A one-dimensional cluster ABCD with contact forces

The real line holds one particle A of mass 4, one particle B of mass 3, one particle C of mass 3 and one particle D of mass 4. H = Σpᵢ²/2mᵢ + Σgᵢⱼδ(xᵢ − xⱼ) over six pairs (ħ = 1), where g(AB) = −1, g(AC) = 1, g(AD) = −3, g(BC) = −4, g(BD) = 0 and g(CD) = −3. Is ABCD stable, and where is the bottom E of its spectrum?

Decimal bounds, including those on the margin of stability, are rounded outwards (lower ones down, upper ones up). Percentages come from the printed bounds.

A pair of reduced mass μ has the cusp exp(−κ|x|), with κ = −μg: κ(AB) = 1 × 12/7 = 12/7, κ(AC) = −1 × 12/7 = −12/7, κ(AD) = 3 × 2 = 6, κ(BC) = 4 × 3/2 = 6, κ(BD) = 0 × 12/7 = 0 and κ(CD) = 3 × 12/7 = 36/7. So AB is bound at −½ × 12/7 × 1 = −6/7, AD is bound at −½ × 6 × 3 = −9, BC is bound at −½ × 6 × 4 = −12 and CD is bound at −½ × 36/7 × 3 = −54/7.

Hall–Post: the internal kinetic energy is the sum of the pairs' relative ones with weights (mᵢ + mⱼ)/14, and each weight divides that pair's energy. Dropping the AC repulsion leaves E ≥ −(6/7)/(1/2) − 9/(4/7) − 12/(3/7) − (54/7)/(1/2) = −1705/28 ≥ −60.8929.

Barta: E is at least the least Hψ/ψ of any positive ψ. The product ψ of the six cusps cancels every δ, and decays in each gap at the rate a = Σκ of the pairs spanning it. With vᵢ = −∂ᵢ ln ψ/mᵢ, the twelve orderings up to reflection have
ordering | a | v | Hψ/ψ = −Σ½mv² | probability
ABCD | 6, 72/7, 78/7 | −3/2, −10/7, −2/7, 39/14 | −1137/49 | 99/1400
ABDC | 6, 72/7, 66/7 | −3/2, −10/7, 3/14, 22/7 | −1101/49 | 117/1400
ACBD | 6, 132/7, 78/7 | −3/2, −30/7, 18/7, 39/14 | −2817/49 | 27/700
ACDB | 6, 132/7, 54/7 | −3/2, −30/7, 39/14, 18/7 | −2817/49 | 39/700
ADBC | 6, 36/7, 66/7 | −3/2, 3/14, −10/7, 22/7 | −1101/49 | 117/700
ADCB | 6, 36/7, 54/7 | −3/2, 3/14, −6/7, 18/7 | −765/49 | 143/700
BACD | 54/7, 72/7, 78/7 | −18/7, −9/14, −2/7, 39/14 | −1293/49 | 11/200
BADC | 54/7, 72/7, 66/7 | −18/7, −9/14, 3/14, 22/7 | −1257/49 | 13/200
BCAD | 54/7, 36/7, 78/7 | −18/7, 6/7, −3/2, 39/14 | −1521/49 | 11/100
BDAC | 54/7, 132/7, 66/7 | −18/7, −39/14, 33/14, 22/7 | −2517/49 | 39/1100
CABD | 66/7, 132/7, 78/7 | −22/7, −33/14, 18/7, 39/14 | −2517/49 | 27/1100
CBAD | 66/7, 36/7, 78/7 | −22/7, 10/7, −3/2, 39/14 | −1857/49 | 9/100
The least value, in ACBD and ACDB, proves E ≥ −2817/49 ≥ −57.4898. The probabilities go as 1/Πa, and averaging gives E ≤ −7083/245 ≤ −28.9102.

The v need not be a gradient. Squaring ∂ᵢ + mᵢvᵢ proves E ≥ −max Σ½mv² whenever the separation speeds of two neighbours, before and after their exchange, add up to at least −2g: 2 for AB, −2 for AC, 6 for AD, 8 for BC, 0 for BD and 6 for CD. The optimum rounds to this, with v reversed and negated in mirror images.
ordering | v | Σ½mv²
ABCD | −1.77, −2.19, 0.65, 2.94 | 31.3809
ABDC | −1.86, −1.39, 0.07, 3.78 | 31.25975
ACBD | −0.99, −3.25, 1.91, 2.01 | 31.3563
ACDB | −0.99, −3.25, 2.01, 1.91 | 31.3563
ADBC | −2.17, 0.31, −1.15, 3.64 | 31.46815
ADCB | −2.46, −0.42, 0.32, 3.53 | 31.30095
BACD | −2.94, −0.52, −0.33, 2.98 | 31.43035
BADC | −2.69, −1.16, 0.67, 3.36 | 31.37755
BCAD | −2.86, 0.93, −1.26, 2.7 | 31.32195
BDAC | −2.05, −2.17, 2, 2.26 | 31.38295
CABD | −2.26, −2, 2.05, 2.17 | 31.38295
CBAD | −3.14, 1.07, −0.98, 2.54 | 31.33075
In ADCB, for instance, AD has 2.04 + 3.96 = 6 with DACB, DC has 0.74 + 5.26 = 6 with ACDB and CB has 3.21 + 4.79 = 8 with ADBC. Hence E ≥ −31.46815.

For an upper bound, let the rate in a gap depend freely on the two groups that it separates: a = 7.3 for A–BCD, 8.4 for B–ACD, 9.9 for C–ABD, 10.9 for D–ABC, 11.8 for AB–CD, 17.2 for AC–BD and 7.2 for AD–BC.
ordering | probability | v | Σ½mv² | contacts Σga
ABCD | 0.0756 | −1.825, −1.5, 0.3, 2.725 | 25.02 | −7.3 − 47.2 − 32.7 = −87.2
ABDC | 0.0832 | −1.825, −1.5, 0.475, 3.3 | 26.82 | −7.3 − 29.7 = −37
ACBD | 0.0519 | −1.825, −3.3, 2.1, 2.725 | 44.46 | 7.3 − 68.8 = −61.5
ACDB | 0.0673 | −1.825, −3.3, 2.2, 2.8 | 44.44 | 7.3 − 51.6 = −44.3
ADBC | 0.1364 | −1.825, 0.025, −0.9, 3.3 | 24.21 | −21.9 − 39.6 = −61.5
ADCB | 0.1608 | −1.825, 0.025, −0.4, 2.8 | 18.66 | −21.9 − 21.6 − 33.6 = −77.1
BACD | 0.0657 | −2.8, −0.85, 0.3, 2.725 | 28.19 | −8.4 + 11.8 − 32.7 = −29.3
BADC | 0.0723 | −2.8, −0.85, 0.475, 3.3 | 29.99 | −8.4 − 35.4 − 29.7 = −73.5
BCAD | 0.1077 | −2.8, 0.4, −0.925, 2.725 | 28.56 | −33.6 + 7.2 − 32.7 = −59.1
BDAC | 0.0496 | −2.8, −2.2, 1.825, 3.3 | 44.44 | −51.6 + 9.9 = −41.7
CABD | 0.0382 | −3.3, −1.825, 2.1, 2.725 | 44.46 | 9.9 − 17.2 = −7.3
CBAD | 0.0913 | −3.3, 0.9, −0.925, 2.725 | 34.11 | −39.6 − 7.2 − 32.7 = −79.5
The unrounded entries give E ≤ −29.9978, and sums of 3, 8 and 24 such functions give −30.1360, −30.3101 and −30.4622 (1.2 s).

Against E ≤ −30.4622, relative gaps are 100% for Hall–Post, 89% for Barta and 2.9% for the unrounded v, whose bound is −31.3594 (30 ms). Dropping the AC repulsion lowers that to −34.634. Uncertified, the optimum's multipliers (and the trial state) give probability 0.121 (0.149) to ADCB, 0.118 (0.122) to ADBC and 0.110 (0.102) to BCAD, the trial state's three likeliest orderings, while ⟨δ⟩ is 3.40 (3.60) for AB, 2.66 (3.14) for AC, 6.18 (6.11) for AD, 6.44 (6.33) for BC, 3.64 (3.87) for BD and 5.89 (5.61) for CD.

The same bound on the fragments gives thresholds of at least −21.3007 for A + BCD, −21 for AD + BC, at least −15.4356 for B + ACD, at least −12.1784 for D + ABC, at least −10.0612 for C + ABD, −60/7 for AB + CD and 0 for AC + BD. So ABCD is stable, by at least 9.1615, or about 30% of |E|.